Ising trimerized chain, with J₁, J₂, J₃, J₄, J₅ and h

Each cell of an infinite trimerized chain has spins a, b and c, each ±1. A prime marks a spin of the previous cell. The energy is the sum over cells of w = J₁(ab + bc) + J₂ac′ + J₃ac + J₄(aa′ + bb′ + cc′) + J₅abc − h(a + b + c). Bound the least energy per cell, E₀, over all sequences, for (J₁, J₂, J₃, J₄, J₅, h) = (1, 9, 5, 8, 5, 25), (−3, −7, 1, 8, 6, 15) and (4, 1, 1, 5, 3, 17).

A sequence is a walk v → v′ on 8 states, the last cell, and w(x) is the cost of appending x. For any function u, u(v′) − u(v) telescopes, so E₀ ≥ min [w + u(v′) − u(v)] over all steps. Any cycle's mean cost is an upper bound, and the best u reaches the minimum mean cycle.

For (1, 9, 5, 8, 5, 25), no step is cheaper than appending +++ to −−−, so E₀ ≥ 2 − 9 + 5 − 24 + 5 − 75 = −96. Howard's policy iteration chooses one step p from each state, at first the cheapest. It keeps the best cycle, reroutes the states that miss it, and solves u(v) = w − (cycle mean) + u(v′) along p. The next round takes the steps of least w + u(v′). The table gives each round's p, after rerouting, and its u.

v | w(+++) | w(++−) | w(+−+) | w(+−−) | w(−++) | w(−+−) | w(−−+) | w(−−−) | p₁ | u₁ | p₂ | u₂
+++ | −30 | −18 | −10 | 26 | −36 | 16 | 8 | 44 | −++ | 0 | −++ | 0
++− | −64 | −20 | −44 | 24 | −34 | 50 | 10 | 78 | +++ | −23 | +++ | −58/3
+−+ | −46 | −34 | 6 | 42 | −52 | 0 | 24 | 60 | −++ | −16 | −++ | −16
+−− | −80 | −36 | −28 | 40 | −50 | 34 | 26 | 94 | +++ | −39 | +++ | −106/3
−++ | −46 | −34 | −26 | 10 | −20 | 32 | 24 | 60 | +++ | −5 | ++− | −26/3
−+− | −80 | −36 | −60 | 8 | −18 | 66 | 26 | 94 | +++ | −39 | +++ | −106/3
−−+ | −62 | −50 | −10 | 26 | −36 | 16 | 40 | 76 | +++ | −21 | ++− | −74/3
−−− | −96 | −52 | −44 | 24 | −34 | 50 | 42 | 110 | +++ | −55 | +++ | −154/3

Gaps are relative to the full range of the energy per cell, from the minimum to the maximum mean cycle, 464/3.
Round 1: repeating (−++ +++) gives E₀ ≤ −41. A worst step, −++ → ++−, gives E₀ ≥ −34 − 23 + 5 = −52, a gap of 7.1%.
Round 2: repeating (−++ ++− +++) gives E₀ ≤ −134/3. Take u = u₂. Then no excess Δ = w + u(v′) − u(v) + 134/3 is negative:

v | u | Δ(+++) | Δ(++−) | Δ(+−+) | Δ(+−−) | Δ(−++) | Δ(−+−) | Δ(−−+) | Δ(−−−)
+++ | 0 | 44/3 | 22/3 | 56/3 | 106/3 | 0 | 76/3 | 28 | 112/3
++− | −58/3 | 0 | 74/3 | 4 | 158/3 | 64/3 | 236/3 | 148/3 | 272/3
+−+ | −16 | 44/3 | 22/3 | 152/3 | 202/3 | 0 | 76/3 | 60 | 208/3
+−− | −106/3 | 0 | 74/3 | 36 | 254/3 | 64/3 | 236/3 | 244/3 | 368/3
−++ | −26/3 | 22/3 | 0 | 34/3 | 28 | 74/3 | 50 | 158/3 | 62
−+− | −106/3 | 0 | 74/3 | 4 | 158/3 | 160/3 | 332/3 | 244/3 | 368/3
−−+ | −74/3 | 22/3 | 0 | 130/3 | 60 | 74/3 | 50 | 254/3 | 94
−−− | −154/3 | 0 | 74/3 | 36 | 254/3 | 160/3 | 332/3 | 340/3 | 464/3

Δ vanishes along ++− → +++ → −++ → ++−, which repeats (+++ −++ ++−), so E₀ = (2J₁ − J₂ − J₃ + J₄ − J₅ − 5h)/3 = −134/3. No other cycle ties. A cheapest fault, …(+++ −++ ++−) +−+ −++ ++− (+++ −++ ++−)…, pays 4 on ++− → +−+. Now vary J₄ alone. As E₀ is concave, certificates at the crossings and limits (not shown) prove the whole table.

a ground state | E₀ | range
(+++) | 3J₄ − 54 | J₄ ≤ 5/2
(+++ −++ ++−) | (J₄ − 142)/3 | 5/2 ≤ J₄ ≤ 9
(++− +−+ −++) | (−106 − 3J₄)/3 | 9 ≤ J₄ ≤ 44/3
(+−+ −+−) | −6 − 3J₄ | J₄ ≥ 44/3

For (−3, −7, 1, 8, 6, 15), no step is cheaper than appending +++ to −−−, so E₀ ≥ −6 + 7 + 1 − 24 + 6 − 45 = −61.

v | w(+++) | w(++−) | w(+−+) | w(+−−) | w(−++) | w(−+−) | w(−−+) | w(−−−) | p₁ | u₁ | p₂ | u₂
+++ | −27 | −21 | −13 | 5 | −7 | 27 | 19 | 17 | +++ | 0 | ++− | 16
++− | −29 | 9 | −15 | 35 | −37 | 29 | −11 | 19 | −++ | −26 | −++ | 0
+−+ | −43 | −37 | 3 | 21 | −23 | 11 | 35 | 33 | +++ | −16 | ++− | 0
+−− | −45 | −7 | 1 | 51 | −53 | 13 | 5 | 35 | −++ | −42 | −++ | −16
−++ | −43 | −37 | −29 | −11 | 9 | 43 | 35 | 33 | +++ | −16 | ++− | 0
−+− | −45 | −7 | −31 | 19 | −21 | 45 | 5 | 35 | +++ | −18 | +−+ | 6
−−+ | −59 | −53 | −13 | 5 | −7 | 27 | 51 | 49 | +++ | −32 | ++− | −16
−−− | −61 | −23 | −15 | 35 | −37 | 29 | 21 | 51 | +++ | −34 | +++ | −8

Gaps are relative to the full range, 88.
Round 1: repeating (+++) gives E₀ ≤ −27. A worst step, +++ → ++−, gives E₀ ≥ −21 − 26 = −47, a gap of 23%.
Round 2: repeating (−++ ++−) gives E₀ ≤ −37. Take u = u₂. Then no excess Δ = w + u(v′) − u(v) + 37 is negative:

v | u | Δ(+++) | Δ(++−) | Δ(+−+) | Δ(+−−) | Δ(−++) | Δ(−+−) | Δ(−−+) | Δ(−−−)
+++ | 16 | 10 | 0 | 8 | 10 | 14 | 54 | 24 | 30
++− | 0 | 24 | 46 | 22 | 56 | 0 | 72 | 10 | 48
+−+ | 0 | 10 | 0 | 40 | 42 | 14 | 54 | 56 | 62
+−− | −16 | 24 | 46 | 54 | 88 | 0 | 72 | 42 | 80
−++ | 0 | 10 | 0 | 8 | 10 | 46 | 86 | 56 | 62
−+− | 6 | 2 | 24 | 0 | 34 | 10 | 82 | 20 | 58
−−+ | −16 | 10 | 0 | 40 | 42 | 46 | 86 | 88 | 94
−−− | −8 | 0 | 22 | 30 | 64 | 8 | 80 | 50 | 88

Δ vanishes along −++ → ++− → −++, which repeats (++− −++), so E₀ = J₂ − J₃ − J₄ − J₅ − h = −37. No other cycle ties. A cheapest fault, …(++− −++) +−+ ++− −++ (++− −++)…, pays 8 on −++ → +−+. Now vary h ≥ 0 alone.

a ground state | E₀ | range
(++− −−+) | −32 | 0 ≤ h ≤ 10
(++− −++) | −22 − h | 10 ≤ h ≤ 20
(+++) | 18 − 3h | h ≥ 20

For (4, 1, 1, 5, 3, 17), no step is cheaper than appending +++ to −−−, so E₀ ≥ 8 − 1 + 1 − 15 + 3 − 51 = −55.

v | w(+++) | w(++−) | w(+−+) | w(+−−) | w(−++) | w(−+−) | w(−−+) | w(−−−) | p₁ | u₁ | p₂ | u₂
+++ | −23 | −15 | −21 | 15 | −17 | 7 | 13 | 41 | +++ | 0 | +−+ | 12
++− | −35 | −7 | −33 | 23 | −25 | 19 | 5 | 53 | +++ | −12 | +−+ | 0
+−+ | −33 | −25 | −11 | 25 | −27 | −3 | 23 | 51 | +++ | −10 | ++− | 4
+−− | −45 | −17 | −23 | 33 | −35 | 9 | 15 | 63 | +++ | −22 | +++ | −4
−++ | −33 | −25 | −31 | 5 | −7 | 17 | 23 | 51 | +++ | −10 | +−+ | 2
−+− | −45 | −17 | −43 | 13 | −15 | 29 | 15 | 63 | +++ | −22 | +−+ | −10
−−+ | −43 | −35 | −21 | 15 | −17 | 7 | 33 | 61 | +++ | −20 | ++− | −6
−−− | −55 | −27 | −33 | 23 | −25 | 19 | 25 | 73 | +++ | −32 | +++ | −14

Gaps are relative to the full range, 102.
Round 1: repeating (+++) gives E₀ ≤ −23. A worst step, +++ → +−+, gives E₀ ≥ −21 − 10 = −31, a gap of 7.8%.
Round 2: repeating (+−+ ++−) gives E₀ ≤ −29. Take u = u₂. Then no excess Δ = w + u(v′) − u(v) + 29 is negative:

v | u | Δ(+++) | Δ(++−) | Δ(+−+) | Δ(+−−) | Δ(−++) | Δ(−+−) | Δ(−−+) | Δ(−−−)
+++ | 12 | 6 | 2 | 0 | 28 | 2 | 14 | 24 | 44
++− | 0 | 6 | 22 | 0 | 48 | 6 | 38 | 28 | 68
+−+ | 4 | 4 | 0 | 18 | 46 | 0 | 12 | 42 | 62
+−− | −4 | 0 | 16 | 14 | 62 | 0 | 32 | 42 | 82
−++ | 2 | 6 | 2 | 0 | 28 | 22 | 34 | 44 | 64
−+− | −10 | 6 | 22 | 0 | 48 | 26 | 58 | 48 | 88
−−+ | −6 | 4 | 0 | 18 | 46 | 20 | 32 | 62 | 82
−−− | −14 | 0 | 16 | 14 | 62 | 20 | 52 | 62 | 102

Δ vanishes along +−+ → ++− → +−+, which repeats (++− +−+), so E₀ = −J₁ − J₄ − J₅ − h = −29. Other cycles, such as (+−+ −++), have no excess either. In all, 4 steps on 3 states lie on such cycles. The largest eigenvalue of their adjacency matrix is the root 1.4142 of x² − 2, whose logarithm, 0.347, is the residual entropy per cell. Now vary h ≥ 0 alone.

a ground state | E₀ | range
(+−+ −+−) | −23 | 0 ≤ h ≤ 11
(++− +−+) | −12 − h | 11 ≤ h ≤ 19
(+++ +−+) | 7 − 2h | 19 ≤ h ≤ 21
(+++) | 28 − 3h | h ≥ 21